Forces and potentials from energy bounds for ¹A′ and ³A′ in LiHeH⁴⁺ (isosceles triangle with apex angle 150°, R = 1.25 bohr)

Two electrons move in the continuum around fixed nuclei: He and H are each a distance R from Li, at an angle of 150°, where R = 1.25. In atomic units Ĥ = h₁ + h₂ + 1/r₁₂, with h = −∇²/2 − 2/r_He − 3/r_Li − 1/r_H. Energies omit the nuclear repulsion, 3/1.25 + 6/1.25 + 2/2.415 ≈ 8.028. The point group is Cs, with He at (1.02, 0, 0), Li at (−0.22, −0.13, 0) and H at (−1.37, 0.38, 0). In each of the sectors ¹A′ (totally symmetric) and ³A′, the levels are E₀ ≤ E₁ ≤ …, with each multiplet counted once. What does an enclosure of E₀ prove about the exact state?

Bounds are rounded outwards (lower ones and ρ down, upper ones up), and the factor 2λ + 2c − s is rounded up. Relative widths come from the printed numbers.

Certified lower bounds on the levels of h include −6.946 (1a′), −4.524 (2a′), −3.200 (3a′) and −2.869 (4a′). Their sums bound the levels of Ĥ, as the repulsion is positive. Bazley's projection, 1/r₁₂ ≥ (Q r₁₂ Q)⁻¹ with Q spanned by the pairs of 21 orbitals, restores part of it:

sector | some low configurations without repulsion | Bazley's E₀ ≥ | Bazley's E₁ ≥
¹A′ | (1a′)² −13.892, 1a′ 2a′ −11.470, 1a′ 3a′ −10.146 | −12.358 | −10.517
³A′ | 1a′ 2a′ −11.470, 1a′ 3a′ −10.146, 1a′ 4a′ −9.815 | −10.708 | −9.415

A normalized ψ of K correlated Gaussians has λ = ⟨Ĥ⟩ and r = (Ĥ − λ)ψ. Even with half its kinetic energy, h is certified to stay above −12.2. So with T the electrons' kinetic energy and any s > 0, Ĥ + c ≥ (T + s)/2 for c = 24.4 + s/2. Given ρ ≤ E₁ and μ ≥ ⟨r|(Ĥ + c)⁻¹|r⟩, the weighted Temple inequality bounds λ − E₀ by ε = μ(ρ + c)/(ρ − λ). Where Bazley's bound on E₀ is closer, ε is the distance to that. The part χ of ψ orthogonal to the exact state lies above ρ and has ⟨χ|Ĥ − E₀|χ⟩ ≤ ε, so ‖χ‖² ≤ b = ε/(ρ − λ) and ⟨χ|T|χ⟩ ≤ τ = 2ε + (2λ + 2c − s)b. By hydrogen's inequality ⟨χ|1/r|χ⟩ ≤ ‖χ‖‖∇χ‖, its 1/r₁₂ is at most √(bτ), and its Σ1/r over both electrons twice that. For an operator A ≥ 0, √⟨A⟩ obeys the triangle inequality, so the exact mean lies between the two values (√⟨ψ|A|ψ⟩ ± √⟨χ|A|χ⟩)², once the larger is divided by 1 − b. Each step is rounded outwards, with μ covering the rounding of λ, and each ± has one more unit in its last digit for the rounding of the root before it.

¹A′ has ρ = −10.517, s = 5 and c = 26.9. Some smaller bases give:

K | λ | μ | ε | b | τ | √(T in ψ) ± √τ | exact T
32 | −12.2237 | 0.00336 | 0.0323 | 0.0190 | 0.528 | 2.672 ± 0.728 | [3.7, 11.8]
64 | −12.22487 | 0.000423 | 0.00406 | 0.00238 | 0.0661 | 2.672 ± 0.259 | [5.8, 8.7]
128 | −12.225024 | 4.36×10⁻⁵ | 0.000419 | 0.000246 | 0.00683 | 2.6721 ± 0.0828 | [6.70, 7.60]

At K = 256 (47 s), λ = −12.2250378 and μ = 5.77×10⁻⁶. Rounding up, ε = 0.0000554, b = 0.0000554/1.7080378 = 3.25×10⁻⁵, τ = 2·0.0000554 + 24.35·3.25×10⁻⁵ = 0.000903 and √(bτ) = 0.000172.

A | mean in ψ | its root ± √(bound in χ) | exact mean | relative width
T | 7.14017 | 2.6721 ± 0.0302 | [6.97, 7.31] | 4.8%
1/r₁₂ | 1.49296 | 1.2219 ± 0.0133 | [1.460, 1.526] | 4.4%
Σ1/r_He | 1.89976 | 1.3783 ± 0.0187 | [1.84, 1.96] | 6.3%
Σ1/r_Li | 5.17797 | 2.2755 ± 0.0187 | [5.09, 5.27] | 3.5%
Σ1/r_H | 1.52473 | 1.2348 ± 0.0187 | [1.478, 1.572] | 6.2%

³A′ has ρ = −9.415, s = 5 and c = 26.9. Some smaller bases give:

K | λ | μ | ε | b | τ | √(T in ψ) ± √τ | exact T
32 | −10.6790 | 0.00449 | 0.0290 | 0.0230 | 0.690 | 2.709 ± 0.832 | [3.5, 12.9]
64 | −10.68075 | 0.000533 | 0.00737 | 0.00583 | 0.175 | 2.709 ± 0.420 | [5.2, 9.9]
128 | −10.680947 | 6.15×10⁻⁵ | 0.000850 | 0.000672 | 0.0202 | 2.709 ± 0.144 | [6.5, 8.2]

At K = 256 (43 s), λ = −10.680968 and μ = 8.72×10⁻⁶. Rounding up, ε = 0.000121, b = 0.000121/1.265968 = 9.56×10⁻⁵, τ = 2·0.000121 + 27.44·9.56×10⁻⁵ = 0.00287 and √(bτ) = 0.000524.

A | mean in ψ | its root ± √(bound in χ) | exact mean | relative width
T | 7.33785 | 2.7088 ± 0.0537 | [7.04, 7.64] | 8.2%
1/r₁₂ | 0.76198 | 0.8729 ± 0.0230 | [0.722, 0.803] | 11%
Σ1/r_He | 2.93642 | 1.7136 ± 0.0325 | [2.82, 3.05] | 7.8%
Σ1/r_Li | 3.87316 | 1.9680 ± 0.0325 | [3.74, 4.01] | 7.0%
Σ1/r_H | 1.28848 | 1.1351 ± 0.0325 | [1.21, 1.37] | 12%

The total energy E is E₀ ∈ [λ − ε, λ] plus the centres' own [8.0282, 8.0283]. The virial theorem gives the force on a uniform stretch, −R dE/dR = E + ⟨T⟩:

state | E | E + ⟨T⟩ | dE/dR | the frame tends to
¹A′ | [−4.1969, −4.1967] | [2.7731, 3.1133] | [−2.50, −2.21] | expand
³A′ | [−2.6529, −2.6526] | [4.3871, 4.9874] | [−3.99, −3.50] | expand

The exact means are ordered (with overlapping ones in braces) as follows.
T: {¹A′, ³A′}
1/r₁₂: ³A′ < ¹A′
Σ1/r_He: ¹A′ < ³A′
Σ1/r_Li: ³A′ < ¹A′
Σ1/r_H: ³A′ < ¹A′